Magnetization steps of spins 3/2 on a gyroelongated square pyramid

All 9 sites have spin s = 3/2. H = Σ J Sᵢ·Sⱼ over 20 bonds:
J = 1 on the path 1–2–…–8, 1–4, 1–5, 1–6, 1–9, 2–6, 2–7, 2–9, 3–7, 3–8, 3–9, 4–8, 4–9, 5–8
Bound the lowest energy E(S) of each total spin. With M the total Sᶻ, which M are provably the ground state's in H − hM?

Bounds on E(S) are rounded outwards (lower ones down, upper ones up). Gaps, steps and percentages come from the printed numbers.

The polarized state has E(27/2) = 20×2.25 = 45. A magnon Σ uᵢS⁻ᵢ lowers this by ε if εuᵢ = Σⱼ J sⱼ(uᵢ − uⱼ). Here Σⱼ J sⱼ is 7.5 on {1,2,3,4} and 6 on {5…9}, which leads to ε(ε − 9/2)³(ε − 9)⁴(ε − 21/2) = 0. The largest ε is 10.5. With each spin split into 2s spins 1/2, magnons are bosons whose hard cores and SᶻSᶻ repulsion (J > 0) only raise the energy, so E(27/2 − k) ≥ 45 − 10.5k, and ε is the saturation field. A mode with this ε has u = 1 on {1,3} and −1 on {2,4}, and 0 elsewhere.

For S = 9/2, split H − 3.75M into solvable pieces, whose minima add up to a lower bound. S(A) sums the spins on the sites A, and a ⊗ b → c gives the sizes of two spins and of their sum. M′ is a piece's own M:
  0.25 S(1,2,6)² − 0.75M′ is least at spin 1/2: 0.25×0.75 − 0.75×(1/2) = −0.1875; likewise S(1,4,5)², S(2,3,7)² and S(3,4,8)²
  0.25 S(1,2,9)² − 0.75M′ is least at spin 1/2: 0.25×0.75 − 0.75×(1/2) = −0.1875; likewise S(1,4,9)², S(2,3,9)² and S(3,4,9)²
  0.25 S(1,5,6)² − 0.75M′ is least at spin 1/2: 0.25×0.75 − 0.75×(1/2) = −0.1875; likewise S(2,6,7)², S(3,7,8)² and S(4,5,8)²
  0.5 S(5,7)·S(6,8) − 1.5M′ is least at 3 ⊗ 3 → 2: 0.5×(−9) − 1.5×2 = −7.5
Bonds in several pieces get their full J: 2×0.5 = 1 on 1–2, 1–5, 1–9, 5–6 (and bonds equivalent by symmetry). The pieces' fields total 5×0.75 = 3.75 on 1, 2, 3, 4; 1.5 + 3×0.75 = 3.75 on 5, 6, 7, 8; 4×0.75 = 3 on 9. The field missing on single spins costs at most 0.75×(3/2) = 1.125. Subtract the squares' s(s+1) terms, 33.75. The sum is −4×0.1875 − 4×0.1875 − 4×0.1875 − 7.5 − 1.125 − 33.75 = −44.625, so at M = S, E(S) ≥ −44.625 + 3.75S.

A moment bound minimizes ⟨H⟩ requiring only ⟨O†O⟩ ≥ 0 for spin polynomials O of a given degree (at degree 3, scalars and vectors on connected sites), and that S² acts as S(S+1) in the moments used. From degree 2 it also uses two facts about a sector's lowest state: ⟨[H, Sᵢ·Sⱼ×Sₖ]⟩ = 0, and ⟨[O, [H, O]]⟩ ≥ 0 for O = Σ c Sᵢ·Sⱼ. At S = 9/2 the sizes are 8 (<0.1 s), 113 (<0.1 s) and 930 (0.9 s) moments. Certified bounds on E(S), with the pieces retuned for each S:
S | multiplets | magnons ≥ | pieces ≥ | degree 1 ≥ | degree 2 ≥ | degree 3 ≥ | trial ≤
25/2 | 8 | 34.500 | 33.857 | 24.648 | 34.407 | 34.499 | 34.500
23/2 | 36 | 24.000 | 22.714 | 15.758 | 24.791 | 24.962 | 24.965
21/2 | 120 | 13.500 | 13.250 | 7.617 | 16.135 | 16.377 | 16.392
19/2 | 321 | 3.000 | 4.142 | 0.227 | 8.358 | 8.690 | 8.769
17/2 | 720 | −7.500 | −3.750 | −6.413 | 1.370 | 1.658 | 1.737
15/2 | 1392 | −18.000 | −11.000 | −12.303 | −4.844 | −4.576 | −4.406
13/2 | 2352 | −28.500 | −17.250 | −17.443 | −10.285 | −10.040 | −9.916
11/2 | 3501 | −39.000 | −22.500 | −21.833 | −14.951 | −14.727 | −14.543
9/2 | 4600 | −49.500 | −27.750 | −25.471 | −18.840 | −18.615 | −18.503
7/2 | 5300 | −60.000 | −31.500 | −28.359 | −21.943 | −21.705 | −21.499
5/2 | 5256 | −70.500 | −34.500 | −30.495 | −24.272 | −24.028 | −23.883
3/2 | 4269 | −81.000 | −37.167 | −31.876 | −25.847 | −25.592 | −25.417
1/2 | 2400 | −91.500 | −37.500 | −32.482 | −26.670 | −26.394 | −26.250

Relative to the spectrum's width, about 45 + 26.25 = 71.25, the worst gaps to the trial energies are 92% for magnons (at S = 1/2), 16% for pieces (at S = 3/2), 14% for degree 1 (at S = 25/2), 0.62% for degree 2 (at S = 7/2) and 0.29% for degree 3 (at S = 7/2).

M = S is lowest wherever its trial energy − hS is below the lower bound − hS′ of every other spin S′. That proves these steps below saturation:
  M = 1/2 between h = 0 and −25.592 + 26.25 = 0.658
  M = 3/2 between h = −25.417 + 26.394 = 0.977 and −24.028 + 25.417 = 1.389
  M = 5/2 between h = −23.883 + 25.592 = 1.709 and −21.705 + 23.883 = 2.178
  M = 7/2 between h = −21.499 + 24.028 = 2.529 and −18.615 + 21.499 = 2.884
  M = 9/2 between h = −18.503 + 21.705 = 3.202 and −14.727 + 18.503 = 3.776
  M = 11/2 between h = −14.543 + 18.615 = 4.072 and −10.04 + 14.543 = 4.503
  M = 13/2 between h = −9.916 + 14.727 = 4.811 and −4.576 + 9.916 = 5.34
  M = 15/2 between h = −4.406 + 10.04 = 5.634 and 1.658 + 4.406 = 6.064
  M = 17/2 between h = 1.737 + 4.576 = 6.313 and 8.69 − 1.737 = 6.953
  M = 19/2 between h = 8.769 − 1.658 = 7.111 and 16.377 − 8.769 = 7.608
  M = 21/2 between h = 16.392 − 8.69 = 7.702 and 24.962 − 16.392 = 8.57
  M = 23/2 between h = 24.965 − 16.377 = 8.588 and 34.5 − 24.965 = 9.535
  M = 25/2 between h = 34.5 − 24.962 = 9.538 and 45 − 34.5 = 10.5
The widest of these, at 25/27 of the full M, spans 9.2% of the saturation field.